Choosing N-representability conditions beyond P, Q and G: 6 electrons in 8 orbitals of the cation B[CH+]C with its B–C2 bond stretched to 3.25 Å

The cation C₂H₆B⁺ (SMILES B[CH+]C, with its heavy atoms numbered from the left), with its B–C2 bond stretched from 1.48 to 3.25 Å. Its heavy atoms lie in the xy plane. Bond lengths in Å: B–H4, B–H5 1.17. We keep 6 electrons in 8 atom-centred combinations of RHF/cc-pVDZ orbitals, and freeze the other 16. They are 1 = sp(C2), 2 = sp(B→H4), 3 = s(H4), 4 = sp(B→H5), 5 = s(H5), 6 = pz(C2), 7 = p(B), 8 = sp(B→C2).

H = Σ h_pq E_pq + ½ Σ (pq|rs)(E_pq E_rs − δ_qr E_ps), where E_pq = a_p†a_q + b_p†b_q, and a and b annihilate up and down electrons. Our bounds are for this finite model, defined by these rounded integrals, with h_pq = h_qp, (pq|rs) = (qp|rs) = (rs|pq) and all others zero. Repulsion integrals under 5 were replaced by their mean field. All energies are in millihartree.
h11 = −1874, h22 = −2329, h33 = −1997, h44 = −2329, h55 = −1997, h66 = −1531, h77 = −2185, h88 = −2234, h13 = −6, h15 = −6, h18 = −16, h23 = −393, h24 = −61, h25 = −44, h26 = −7, h27 = −1, h28 = −9, h34 = −44, h35 = −36, h36 = 7, h37 = 1, h38 = 55, h45 = −393, h46 = 7, h47 = −1, h48 = −9, h56 = −7, h57 = 1, h58 = 55, h78 = −1
(11|11) = 643, (11|22) = 186, (11|33) = 149, (11|44) = 186, (11|55) = 149, (11|66) = 531, (11|77) = 185, (11|88) = 231, (22|22) = 656, (22|33) = 472, (22|44) = 488, (22|55) = 329, (22|66) = 154, (22|77) = 490, (22|88) = 475, (33|33) = 846, (33|44) = 329, (33|55) = 249, (33|66) = 129, (33|77) = 343, (33|88) = 324, (44|44) = 656, (44|55) = 472, (44|66) = 154, (44|77) = 490, (44|88) = 475, (55|55) = 846, (55|66) = 129, (55|77) = 343, (55|88) = 324, (66|66) = 596, (66|77) = 154, (66|88) = 187, (77|77) = 481, (77|88) = 430, (88|88) = 500
(16|16) = 63, (23|23) = 13, (24|24) = 32, (25|25) = 9, (27|27) = 67, (28|28) = 55, (34|34) = 9, (38|38) = 8, (45|45) = 13, (47|47) = 67, (48|48) = 55, (58|58) = 8, (78|78) = 29
(11|24) = −11, (11|25) = 6, (11|28) = 17, (11|34) = 6, (11|38) = 7, (11|48) = 17, (11|58) = 7, (22|18) = −17, (22|23) = 19, (22|25) = 25, (22|34) = −6, (22|38) = −7, (22|45) = −11, (22|48) = −42, (22|58) = 19, (33|13) = −5, (33|18) = −10, (33|23) = 17, (33|24) = 12, (33|25) = 14, (33|28) = −19, (33|34) = −42, (33|35) = −5, (33|38) = −36, (33|45) = −7, (33|48) = −40, (33|58) = 10, (44|18) = −17, (44|23) = −11, (44|25) = −6, (44|28) = −42, (44|34) = 25, (44|38) = 19, (44|45) = 19, (44|58) = −7, (55|15) = −5, (55|18) = −10, (55|23) = −7, (55|24) = 12, (55|25) = −42, (55|28) = −40, (55|34) = 14, (55|35) = −5, (55|38) = 10, (55|45) = 17, (55|48) = −19, (55|58) = −36, (66|24) = −8, (66|28) = 12, (66|38) = 5, (66|48) = 12, (66|58) = 5, (77|18) = −13, (77|24) = 12, (77|25) = 8, (77|34) = 8, (77|38) = 5, (77|58) = 5, (88|18) = −11, (88|24) = −9, (88|25) = 15, (88|28) = 17, (88|34) = 15, (88|38) = 12, (88|48) = 17, (88|58) = 12
(12|28) = −5, (14|48) = −5, (23|48) = −7, (24|25) = −6, (24|28) = −26, (24|34) = −6, (24|38) = −5, (24|48) = −26, (24|58) = −5, (25|28) = 13, (27|47) = 38, (27|78) = 13, (28|45) = −7, (28|48) = 15, (28|58) = 11, (34|48) = 13, (38|48) = 11, (47|78) = 13

How cheaply can we bound the energy E of the lowest singlet to within 2? The variational 2-RDM (two-electron reduced density matrix) lower bound, or bootstrap, is a semidefinite program. Its unknowns are the one- and two-body moments (expectation values), and it minimizes ⟨H⟩ under conditions that the true state meets. The moments that it finds, the minimizer, need not be those of any state. They can be taken real, and averaged over spin rotations. We start with the sum rules ⟨N⟩ = 6, ⟨E_pq N⟩ = 6⟨E_pq⟩ and ⟨S²⟩ = 0, and with ⟨O†O⟩ ≥ 0 for every O that removes two electrons (the P condition), adds two (Q) or moves one (G). At each step we try further conditions, going on to larger ones, up to a limit, if none gains much. We shortlist them by their results, and from that list keep the cheapest that meets the target, or else the cheapest that gains at least half as much as the best.

For orbital 1, say, α1 = a1†a1, β1 = b1†b1, α1′ = 1 − α1, n1 = E11, m1 = 2 − n1, S1 is its spin, and z1, s1 and d1 project on zero, single and double occupation. A configuration lists the number of electrons in each orbital. The upper bound comes from a trial state, here the lowest singlet eigenvector, at −9476.66. Its main configurations, with their weights rounded down, are 21111000 22.3%, 21120000 10.3%, 22011000 10.3%, 11111001 10.3%, 20211000 5.8%, 21102000 5.8%. Numbers are computed in floating point unless they are called proved. Proved bounds are rounded outwards. Unproved energies and gains can be off by 1 in their last digit, as we round them so that they add up. Working uses the printed numbers, an expectation value given without working uses the unrounded moments, and a 0 may be a small number rounded.

Step 1. P, Q and G give −9491.39, which leaves a gap of 14.73. We show a few of the moments, rounded, in units of 10⁻³. We mostly pick ones that differ a lot from the trial state's, or that a test below depends on.
moment | meaning | trial state | minimizer
m1 | holes in sp(C2) | 344 | 425
n8 | electrons in sp(B→C2) | 317 | 377
z1 | sp(C2) empty | 15 | 11
m1n6 | holes in sp(C2) times electrons in pz(C2) | 44 | 107
S1·S8 | spin correlation of sp(C2) and sp(B→C2) | −226 | −279
E82 | an electron from sp(B→H4) to sp(B→C2) | 27 | 42
E84 | an electron from sp(B→H5) to sp(B→C2) | 27 | 42
Against the trial state, the minimizer changes the terms of H that move no electrons by −17.7. Among the others, it saves most on moving an electron from sp(B→H4) to sp(B→C2) (−3.3), then an electron from sp(B→H5) to sp(B→C2) (−3.3), then an electron from sp(B→H4) to sp(B→H5) (−1.3).

Erdahl's T2 condition is ⟨O†O + OO†⟩ ≥ 0 for any sum O of products of a creator followed by two annihilators. The three-body terms cancel. The negative eigenvalues of the whole T2 matrix, over spin orbitals, add up to −1771 in those units, with most weight on products of the orbitals 8†16 (5%), 8†18 (2%), 1†28 (1%) and 1†48 (1%).

To find the numbered tests, we scan thousands of simple inequalities at the minimizer, and pick a few that it breaks, favouring short ones with a large estimated gain.

(1) X = m1 − n6, or 2 less the electrons in sp(C2) and pz(C2), takes integer values, so X² ≥ X.
⟨X⟩ = ⟨m1 − n6⟩ = 425 − 55 = 370
⟨X²⟩ = ⟨m1 + n6 + 2 z1 + 2 d6 − 2 m1n6⟩ = 425 + 55 + 2(11) + 2(13) − 2(107) = 314
⟨½X(X − 1)⟩ = ½(314) − ½(370) = −28, which is impossible. The trial state gives 4.4.

(2) The spin of sp(C2) can couple to sp(B→C2) only while that holds one electron, and S1·S8 is −¾ in a singlet and ¼ in a triplet. So S1·S8 ≥ −¾ s8.
⟨¾ s8 + S1·S8⟩ = ¾(364) + (−279) = −6, which is impossible. The trial state gives 1.8. Mixing in 6/7.8 ≈ 77% of the trial state would repair it, so alone it can close at most that much of the gap.

Braces limit O to some orbitals. Three sets in braces give the orbitals for each of O's three factors. Doublet or quartet limits O to that spin. We can ask that a few orbitals have a positive reduced density matrix, with only the electron numbers and spins that the other orbitals can complete. Its higher moments are new unknowns, shared with any other condition on those orbitals.
A condition's cost is its number of Lagrange multipliers: one for an equation or inequality, and r(r + 1)/2 for each spin block with r rows, which makes 6304 for P, Q and G. Its least eigenvalue is that of its matrix at the current minimizer, in the moments' units, with a row for each distinct product of operators. Its gain is the rise in the bound when we add it and solve again. A density matrix has a row for each allowed state. Higher moments are chosen to make the least eigenvalue as large as possible, even where kept conditions share them.
To search for good orbitals for a type of condition, we estimate the gains of many choices, solve with up to three of the most promising, and list the best. Other candidates may just take the orbitals of a numbered test. In all we solve with 12 conditions, and list 8.
condition | cost | least eigenvalue | gain
(2) alone | 1 | – | 0.28
T2 on {8}†{6}{1,8} | 13 | −14 | 3.07
density matrix of {1,8} | 15 | −0.98 | 0.30
(1) for every choice of orbitals | 28 | – | 3.91
T2 on {1,6,8} | 423 | −14 | 3.27
density matrix of {1,4,6,8} | 902 | −0.41 | 6.86
quartet T2 on {1,4,5,6,8} | 1275 | −15 | 3.84
quartet T2 on {2,3,4,6,8}†{1,3,6,8}{2,3,6,8} | 1275 | −15 | 3.71
We keep (1) for every choice of orbitals, and the gap falls to 10.82.

Step 2. The unit is now 10⁻⁴.
moment | meaning | trial state | minimizer
m1 | holes in sp(C2) | 3436 | 4003
m1n8 | holes in sp(C2) times electrons in sp(B→C2) | 3205 | 3821
S1·S8 | spin correlation of sp(C2) and sp(B→C2) | −2264 | −2574
E81 | an electron from sp(C2) to sp(B→C2) | 6860 | 7183
E81n8 | an electron from sp(C2) to sp(B→C2), times electrons in sp(B→C2) | 511 | 744

T1 is like T2, but for products of three annihilators. The negative eigenvalues of T1 add up to −1980, led by 116 (6%), 118 (5%), 238 (4%) and 458 (4%). Those of T2 add up to −14596, led by 8†16 (2%), 8†18 (1%), 1†23 (1%) and 1†45 (1%).

(3) This tests the amplitude for moving an electron from sp(C2) to sp(B→C2) with the T2 operators u = b8†a1a6 and v = b8†a6a8, writing (u,v) for ⟨u†v + vu†⟩.
(u,u) = ⟨α1α6β8′ + α1′α6′β8⟩ = ⟨α6 − α1′α6 + α1′β8 − α6β8⟩ = 158 − 153 + 97 − 47 = 55
(v,v) = ⟨α6α8β8′ + α6′α8′β8⟩ = ⟨β8 + α6α8 − α6β8 − α8β8⟩ = 1819 + 45 − 47 − 119 = 1698
(u,v) = ⟨−a8†a1α6 + a8†a1β8⟩ = −(−15) + 372 = 387
For O = 5u − v, (O,O) = 25(55) + 1698 − 10(387) = −797, which is impossible. The trial state gives 115.

(4) X = α1′ + β1′ − α6 − α8 takes integer values, so X(X − 1) ≥ 0.
⟨½X(X − 1)⟩ = ⟨α6 + α8 + α1′β1′ − α1′α6 − β1′α6 − α1′α8 − β1′α8 + α6α8⟩ = 158 + 1819 + 178 − 153 − 155 − 1813 − 97 + 45 = −18, which is impossible. The trial state gives 28.2. So alone it can close at most 18/46.2 ≈ 39% of the gap.

We solve with 12 conditions, and list 8.
condition | cost | least eigenvalue | gain
(4) alone | 1 | – | 0.10
(3) with any coefficients | 3 | −31 | 0.39
density matrices of {1,2,8}, {1,6,8} and {1,7,8} | 315 | −3.7 | 2.92
T1 on {1}{1,4,8}{2,3,4,5,6} | 345 | −56 | 1.83
T2 on {1,6,8} | 423 | −35 | 0.44
density matrix of {2,3,4,8} | 902 | −1.1 | 2.42
density matrix of {1,4,6,8} | 902 | −1.2 | 2.95
T2 on {2,3,4,5}†{4,5}{2,3,4,5} | 1386 | −50 | 0.82
The last addition has cut the gain of T2 on {1,6,8} from 3.27 to 0.44. We keep the density matrices of {1,2,8}, {1,6,8} and {1,7,8}, and the gap falls to 7.90.

Step 3. The unit is now 10⁻⁵.
moment | meaning | trial state | minimizer
d7 | p(B) doubly occupied | 352 | 652
S4·S8 | spin correlation of sp(B→H5) and sp(B→C2) | 313 | 782
S5·S8 | spin correlation of s(H5) and sp(B→C2) | −402 | −859
E84 | an electron from sp(B→H5) to sp(B→C2) | 2734 | 3323
E72E47 | electrons from sp(B→H4) to p(B) and from p(B) to sp(B→H5) | 158 | −75

The negative eigenvalues of T2 add up to −141238, led by 8†23 (1%), 8†45 (1%), 4†45 (1%) and 2†23 (1%).

(5) This tests the amplitude for moving an electron from sp(B→H4) to sp(B→H5) with the T2 operators u = b7†b2a7, v = b7†b4a7, w = α7a4 and x = β7a4.
(u,u) = ⟨β2α7β7′ + β2′α7′β7⟩ = ⟨β7 + β2α7 − β2β7 − α7β7⟩ = 670 + 166 − 183 − 652 = 1
(v,v) = ⟨β4α7β7′ + β4′α7′β7⟩ = ⟨β7 + β4α7 − β4β7 − α7β7⟩ = 670 + 164 − 178 − 652 = 4
(w,w) = ⟨α4α7 + α4′α7⟩ = ⟨α7⟩ = 670
(x,x) = ⟨α4β7 + α4′β7⟩ = ⟨β7⟩ = 670
(u,v) = ⟨b4†b2α7 − b4†b2β7⟩ = −70 − (−16) = −54
(u,w) = ⟨−a4†b7†b2a7⟩ = 54
(u,x) = ⟨a4†b7†b2a7⟩ = −54
(v,w) = ⟨−a4†b7†b4a7⟩ = 13
(v,x) = ⟨a4†b7†b4a7⟩ = −13
(w,x) = ⟨α7β7⟩ = 652
For O = 2u + v − w + x, (O,O) = 4(1) + 4 + 670 + 670 + 4(−54) − 4(54) + 4(−54) − 2(13) + 2(−13) − 2(652) = −656, which is impossible. The trial state gives 3.5.

We solve with 12 conditions, and list 7.
condition | cost | least eigenvalue | gain
T2 on {7}†{7}{2,4} | 13 | −120 | 0.12
density matrix of {2,4,7} | 105 | −12 | 0.13
T2 on {2,4,7} | 423 | −120 | 0.12
density matrix of {2,3,4,8} | 902 | −11 | 2.46
density matrix of {1,4,6,8} | 902 | −3.0 | 0.14
quartet T2 on {2,3,4,5,8} | 1275 | −570 | 3.02
T2 on {3,4,5,8}†{3,5}{1,2,4} | 1476 | −312 | 0.78
We keep the density matrix of {2,3,4,8}, and the gap falls to 5.44.

Step 4.
moment | meaning | trial state | minimizer
d7 | p(B) doubly occupied | 352 | 623
S1·S4 | spin correlation of sp(C2) and sp(B→H5) | −469 | −963
S4·S8 | spin correlation of sp(B→H5) and sp(B→C2) | 313 | 850
E82 | an electron from sp(B→H4) to sp(B→C2) | 2734 | 2881
E72E47 | electrons from sp(B→H4) to p(B) and from p(B) to sp(B→H5) | 158 | −166
Against the trial state, the minimizer changes the terms of H that move no electrons by −3.3. Among the others, it saves most on moving an electron from sp(B→H4) to sp(B→C2) (−1.3), then an electron from sp(B→H5) to sp(B→C2) (−1.2), then an electron from sp(B→H4) to sp(B→H5) (−0.9).

The negative eigenvalues of T1 add up to −15904, led by 145 (5%), 245 (4%), 168 (3%) and 345 (3%). Those of T2 add up to −115994, led by 8†45 (1%), 4†45 (1%), 5†45 (1%) and 8†14 (1%).

(6) This tests the amplitude for moving an electron from sp(B→H4) to sp(B→H5) with the T2 operators u = b7†b4a7, v = α7a2, w = β7a2 and x = b7†a7b8.
(u,u) = ⟨β4α7β7′ + β4′α7′β7⟩ = ⟨β7 + β4α7 − β4β7 − α7β7⟩ = 647 + 187 − 199 − 623 = 12
(v,v) = ⟨α2α7 + α2′α7⟩ = ⟨α7⟩ = 647
(w,w) = ⟨α2β7 + α2′β7⟩ = ⟨β7⟩ = 647
(x,x) = ⟨α7β7′β8 + α7′β7β8′⟩ = ⟨β7 − α7β7 + α7β8 − β7β8⟩ = 647 − 623 + 127 − 135 = 16
(u,v) = ⟨−a7†b4†b7a2⟩ = 65
(u,w) = ⟨a7†b4†b7a2⟩ = −65
(u,x) = ⟨−b8†b4α7 + b8†b4β7⟩ = −17 + 29 = 12
(v,w) = ⟨α7β7⟩ = 623
(v,x) = ⟨a7†b8†b7a2⟩ = −37
(w,x) = ⟨−a7†b8†b7a2⟩ = 37
For O = 2u − 2v + 2w − x, (O,O) = 4(12) + 4(647) + 4(647) + 16 − 8(65) + 8(−65) − 4(12) − 8(623) + 4(−37) − 4(37) = −1128, which is impossible. The trial state gives 6.7.

We solve with 11 conditions, and list 7.
condition | cost | least eigenvalue | gain
(6) with any coefficients | 10 | −92 | 0.11
quartet T2 on {2,3,4,5} | 300 | −211 | 0.51
T2 on {4,5,8}†{2,4}{3,5} | 378 | −150 | 0.16
density matrices of {1,4,5}, {2,4,7}, {4,5,7} and {4,5,8} | 420 | −25 | 0.69
T1 on {5,7}{4,7,8}{3,4,5,8} | 480 | −281 | 0.31
density matrix of {3,4,5,8} | 902 | −8.4 | 1.64
quartet T2 on {2,3,4,5,8} | 1275 | −391 | 1.63
We keep the density matrix of {3,4,5,8}, and the gap falls to 3.80.

Step 5. The unit is now 10⁻⁴.
moment | meaning | trial state | minimizer
d7 | p(B) doubly occupied | 35 | 60
n7 | electrons in p(B) | 71 | 126
m1n7 | holes in sp(C2) times electrons in p(B) | 29 | 114
E42 | an electron from sp(B→H4) to sp(B→H5) | 6 | 67
E72E47 | electrons from sp(B→H4) to p(B) and from p(B) to sp(B→H5) | 16 | −23

The negative eigenvalues of T1 add up to −1252, led by 168 (5%), 145 (4%), 237 (4%) and 457 (3%). Those of T2 add up to −9639, led by 6†16 (1%), 1†18 (1%), 1†13 (1%) and 1†12 (1%).

(7) This tests the amplitude for moving an electron from sp(B→H4) to sp(B→H5) with the T2 operators u = b7†b4a7, v = b7†a7b8, w = α7a2 and x = β7a2.
(u,u) = ⟨β4α7β7′ + β4′α7′β7⟩ = ⟨β7 + β4α7 − β4β7 − α7β7⟩ = 63 + 15 − 15 − 60 = 3
(v,v) = ⟨α7β7′β8 + α7′β7β8′⟩ = ⟨β7 − α7β7 + α7β8 − β7β8⟩ = 63 − 60 + 15 − 16 = 2
(w,w) = ⟨α2α7 + α2′α7⟩ = ⟨α7⟩ = 63
(x,x) = ⟨α2β7 + α2′β7⟩ = ⟨β7⟩ = 63
(u,v) = ⟨−b8†b4α7 + b8†b4β7⟩ = −2 + 5 = 3
(u,w) = ⟨−a7†b4†b7a2⟩ = 8
(u,x) = ⟨a7†b4†b7a2⟩ = −8
(v,w) = ⟨a7†b8†b7a2⟩ = −2
(v,x) = ⟨−a7†b8†b7a2⟩ = 2
(w,x) = ⟨α7β7⟩ = 60
For O = 2u − v − w + x, (O,O) = 4(3) + 2 + 63 + 63 − 4(3) − 4(8) + 4(−8) + 2(−2) − 2(2) − 2(60) = −64, which is impossible. The trial state gives 0.4.

T2′ extends T2 by letting each of its two squares add its own single annihilators, on any of the same orbitals, to O.
We solve with 20 conditions, and list 11.
condition | cost | least eigenvalue | gain
(7) alone | 1 | – | 0.09
(7) with any coefficients | 10 | −9.3 | 0.10
density matrix of {2,3,4,5} | 902 | −0.93 | 1.20
T2 on {2,3,4,5}†{2,3}{3,4,5} | 1200 | −22 | 0.32
quartet T2 on {2,3,4,5,8} | 1275 | −30 | 1.09
quartet T2 on {2,3,4,5,8}†{2,4,5,6}{3,4,5,6} | 1275 | −23 | 0.68
T1 on {2,4}{3,5,7,8}{2,3,4,5,7,8} | 1312 | −31 | 0.39
T1 on {2,3,4,5,7,8} | 2695 | −44 | 0.70
T2′ on {2,3,4,5} | 2928 | −31 | 0.47
T2′ on {2,3,4,5,8}†{2,3,5}{2,4,5} | 3705 | −39 | 0.88
quartet T2 on {2,3,4,5,6,8}†{1,3,4,5,8}{2,3,4,5,8} | 4095 | −33 | 1.61
We keep the density matrix of {2,3,4,5}, and the gap falls to 2.60.

Step 6.
moment | meaning | trial state | minimizer
d7 | p(B) doubly occupied | 35 | 57
n7 | electrons in p(B) | 71 | 121
m1n7 | holes in sp(C2) times electrons in p(B) | 29 | 103
E84 | an electron from sp(B→H5) to sp(B→C2) | 273 | 317
E72E47 | electrons from sp(B→H4) to p(B) and from p(B) to sp(B→H5) | 16 | −16

The negative eigenvalues of T2 add up to −8669, led by 6†16 (2%), 6†12 (1%), 1†26 (1%) and 1†36 (1%).

(8) This tests the amplitude for moving an electron from sp(B→H4) to sp(B→H5) with the T2 operators u = b7†b2a7, v = b7†b4a7 and w = b7†a7b8.
(u,u) = ⟨β2α7β7′ + β2′α7′β7⟩ = ⟨β7 + β2α7 − β2β7 − α7β7⟩ = 61 + 12 − 13 − 57 = 3
(v,v) = ⟨β4α7β7′ + β4′α7′β7⟩ = ⟨β7 + β4α7 − β4β7 − α7β7⟩ = 61 + 13 − 14 − 57 = 3
(w,w) = ⟨α7β7′β8 + α7′β7β8′⟩ = ⟨β7 − α7β7 + α7β8 − β7β8⟩ = 61 − 57 + 17 − 18 = 3
(u,v) = ⟨b4†b2α7 − b4†b2β7⟩ = −4 − 2 = −6
(u,w) = ⟨−b8†b2α7 + b8†b2β7⟩ = −0 + 2 = 2
(v,w) = ⟨−b8†b4α7 + b8†b4β7⟩ = −3 + 7 = 4
For O = 3u + 3v − 2w, (O,O) = 9(3) + 9(3) + 4(3) + 18(−6) − 12(2) − 12(4) = −114, which is impossible. The trial state gives 1.1.

Occupation probabilities are only the diagonal of a density matrix: each pattern of up and down electrons on the orbitals gets a nonnegative probability.
We solve with 9 conditions, and list 6.
condition | cost | least eigenvalue | gain
occupation probabilities of {2,4,7} | 36 | 0.20 | 0.00
density matrices of {2,4,7}, {2,7,8}, {3,5,7} and {4,7,8} | 420 | −0.96 | 0.12
density matrix of {2,4,7,8} | 902 | −0.46 | 0.26
quartet T2 on {1,2,3,4,6,8}†{1,3,4,5,6}{2,3,4,5,6} | 4095 | −56 | 0.35
quartet T2 on {2,3,4,5,6,8}†{1,3,4,5,8}{2,3,4,5,8} | 4095 | −28 | 0.68
T2 on {1,2,3,5,6,8}†{1,4,6}{1,5,6} | 4236 | −47 | 0.18
We keep quartet T2 on {2,3,4,5,6,8}†{1,3,4,5,8}{2,3,4,5,8}, and the gap falls to 1.92.

These six additions cost 7144, and meet the target. Leaving out each addition in turn would lose 0.00, 2.72, 0.81, 0.73, 0.27 and 0.68. So (1) for every choice of orbitals, the costliest that the target can spare, could now be dropped, which would save 28 and leave a gap of 1.92. For comparison, P, Q and G would leave 4.85 with all of T1 at a cost of 15792, or 0.33 with all of T2′ at a cost of 164856.

For the conditions that we kept, the Lagrange multipliers write H as a constant plus terms with nonnegative expectation values (a sum-of-squares certificate, too long to print). Rounding them and the trial state, checking in exact arithmetic and rounding the result outwards proves −9478.59 ≤ E ≤ −9476.66.
Evaluating the certificate in the trial state shows where the remaining gap is, rounded so as to add up: 0.18 in P, 0.20 in Q, 0.53 in G, 0.21 in the density matrices of {1,2,8}, {1,6,8} and {1,7,8}, 0.10 in the density matrix of {2,3,4,8}, 0.07 in the density matrix of {3,4,5,8}, 0.10 in the density matrix of {2,3,4,5} and 0.53 in quartet T2 on {2,3,4,5,6,8}†{1,3,4,5,8}{2,3,4,5,8}. The other condition has under 0.01.